Temple's bound by hand for the lowest S level of charges −2, −1, +9 with masses 1, 1, 20

Particles 1, 2 and 3 have charges −2, −1, +9 and masses 1, 1, 20, and move in continuous space. With ħ = 1,
H = p₁²/2 + p₂²/2 + p₃²/40 − 18/r₁ − 9/r₂ + 2/r₁₂,
where r₁ and r₂ are measured from particle 3 and p₃ = −p₁ − p₂.
The S sector has L = 0 and even parity. Its continuum starts at E∞ = −154.28571428…, the 1s energy of the pair (1, 3), whose reduced mass is about 0.9524. Enclose its lowest level E₁ with a single exponential, relative to the binding energy B = E∞ − E₁.

Bounds are rounded outwards (lower ones down, upper ones up). Gaps and the final percentages come from the printed numbers.

Removing the recoil. Particle 3's kinetic energy and a share of particle 1's attraction form a hydrogenic problem, so p₃²/40 − 0.857/r₁ ≥ −20 × 0.857²/2. That leaves an atom with a fixed centre:
H ≥ H′ = p₁²/2 + p₂²/2 − 17.143/r₁ − 9/r₂ + 2/r₁₂ − 7.3444…

The next level. Removing the positive term 2/r₁₂ lowers the first levels to −194.785… (1s1s), −164.410… (1s2s) and −158.785… (1s3s). On 1s1s and 1s2s, r₁₂ has the matrix D ≈ [0.1925, −0.05730; −0.05730, 0.6738], and by Cauchy–Schwarz 1/r₁₂ is at least the operator that is D⁻¹ on them and 0 elsewhere (Bazley's projection). Adding 2D⁻¹ to their energies gives [−184.126, 0.906; 0.906, −161.365], with eigenvalues −184.16 and −161.33. 1s3s and the higher states stay put, so, rounding down, E₂ ≥ −161.4. With no level in between, (H − E₁)(H + 161.4) ≥ 0, which is Temple's E₁ ≥ ⟨H⟩ − σ²/(−161.4 − ⟨H⟩) for a state with ⟨H⟩ < −161.4 and variance σ².

An uncorrelated function. Take φ = exp(−17r₁ − 8r₂), with θᵢ the angle at particle i:
Hφ/φ = −185.325 − 0.15/r₁ − 0.6/r₂ + 2/r₁₂ − 6.8 cos θ₃.
Here ⟨1/r₁⟩ = 17, ⟨1/r₂⟩ = 8, ⟨1/r₁₂⟩ = 6.623744 and ⟨cos θ₃⟩ = 0, so ⟨H⟩ ≈ −185.32500 − 2.55000 − 4.80000 + 13.24749 = −179.42751, which rounds up to −179.427. Also ⟨1/r₁₂²⟩ ≈ 76.83, ⟨1/r₁²⟩ = 578, ⟨1/(r₁r₁₂)⟩ = 122.0736, ⟨1/r₂²⟩ = 128, ⟨1/(r₂r₁₂)⟩ = 73.1136, ⟨cos² θ₃⟩ = 1/3 and ⟨cos θ₃/r₁₂⟩ = 1.183744. The covariances of 1/r₁, 1/r₂, 1/r₁₂ and cos θ₃ are
[289.0, 0, 9.470, 0; 0, 64.00, 20.12, 0; 9.470, 20.12, 32.96, 1.184; 0, 0, 1.184, 0.3333].
Weighted by the coefficients in Hφ/φ, the diagonal gives 6.50 + 23.04 + 131.84 + 15.41 and the cross terms −86.17, so σ² ≈ 90.6. Subtracting 90.6/18.027 gives −184.46 ≤ E₁ ≤ −179.427.

A correlated function. Take φ = exp(−17r₁ − 8r₂ + 0.3r₁₂):
Hφ/φ = −185.415 − 0.15/r₁ − 0.6/r₂ + 1.4/r₁₂ + 5.1 cos θ₁ + 2.4 cos θ₂ − 6.8 cos θ₃.
Here ⟨1/r₁⟩ ≈ 16.8820, ⟨1/r₂⟩ ≈ 7.74935, ⟨1/r₁₂⟩ ≈ 6.38388, ⟨cos θ₁⟩ ≈ 0.393170, ⟨cos θ₂⟩ ≈ 0.835486 and ⟨cos θ₃⟩ ≈ −0.0147439, so ⟨H⟩ ≈ −185.41500 − 2.53230 − 4.64961 + 8.93743 + 2.00517 + 2.00517 + 0.10026 = −179.54888, which rounds up to −179.548. The covariances of 1/r₁, 1/r₂, 1/r₁₂, cos θ₁, cos θ₂ and cos θ₃ are
[286, −0.339, 9.04, −1.94, 1.13, 0.0726; −0.339, 60.7, 19.2, 1.13, −1.02, 0.0180; 9.04, 19.2, 30.4, −0.304, −0.645, 1.13; −1.94, 1.13, −0.304, 0.284, −0.0380, −0.242; 1.13, −1.02, −0.645, −0.0380, 0.0821, −0.0600; 0.0726, 0.0180, 1.13, −0.242, −0.0600, 0.332].
Weighted by the coefficients in Hφ/φ, the diagonal gives 6.44 + 21.85 + 59.58 + 7.39 + 0.47 + 15.35 and the cross terms −50.02, so σ² ≈ 61.1. Subtracting 61.1/18.148 gives −182.92 ≤ E₁ ≤ −179.548.

For scale, a separate calculation with 91 Hylleraas terms gives −179.73893 ≤ E₁ ≤ −179.73841, whose upper end gives B ≈ 25.5. These are several choices of exp(−αr₁ − βr₂ + γr₁₂), some tuned on a coarse grid:
choice | α, β, γ | E₁ ≤ | σ² | E₁ ≥ | gap/B
hydrogenic | 120/7, 60/7, 0 | −178.888 | 126 | −186.10 | 0.28
tuned for ⟨H⟩ at γ = 0 | 17, 7.5, 0 | −179.62 | 94.3 | −184.80 | 0.20
tuned for Temple at γ = 0 | 17, 8, 0 | −179.427 | 90.6 | −184.46 | 0.20
tuned for ⟨H⟩ | 17, 7.5, 0.15 | −179.64 | 78.5 | −183.95 | 0.17
tuned for Temple | 17, 8, 0.3 | −179.548 | 61.1 | −182.92 | 0.13
exact cusps | 120/7, 60/7, 1 | −179.106 | 161.4 | −188.23 | 0.36

One more term, ψ = (1 + t f) exp(−17r₁ − 8r₂ + 0.3r₁₂), with t chosen for the lower bound:
f | t | E₁ ≤ | σ² | E₁ ≥ | gap/B
r₁₂² | −0.57 | −179.45 | 52.0 | −182.34 | 0.11
r₁r₂ cos θ₃ | 1.5 | −179.60 | 45.0 | −182.08 | 0.097
(r₁ − r₂)² | 0.41 | −179.60 | 51.2 | −182.42 | 0.11
r₁r₂ | −0.6 | −179.53 | 55.3 | −182.59 | 0.12
r₁ | −0.12 | −179.55 | 56.6 | −182.67 | 0.12
r₂² | 2.5 | −179.50 | 54.8 | −182.53 | 0.12
The table leaves out f = r₁₂, r₂ and (r₁₂ − r₂), each of which removes under 3% of the lower bound's error. For f = r₁r₂ cos θ₃, in Lehmann's form, E₁ ≥ −161.4 + ‖(H + 161.4)ψ‖²/⟨ψ|H + 161.4|ψ⟩ ≈ −161.4 − (390.45 − 18.617t + 6.1028t²)/(18.149 + 0.073853t − 0.028794t²), which at t = 1.5 is at least −182.08.

Measured from −179.73841, that function's upper bound is 0.54% of B higher and its lower bound 9.2% lower, against 59% without repulsion. Bazley's small matrix itself gives E₁ ≥ −184.2, which is 17% lower.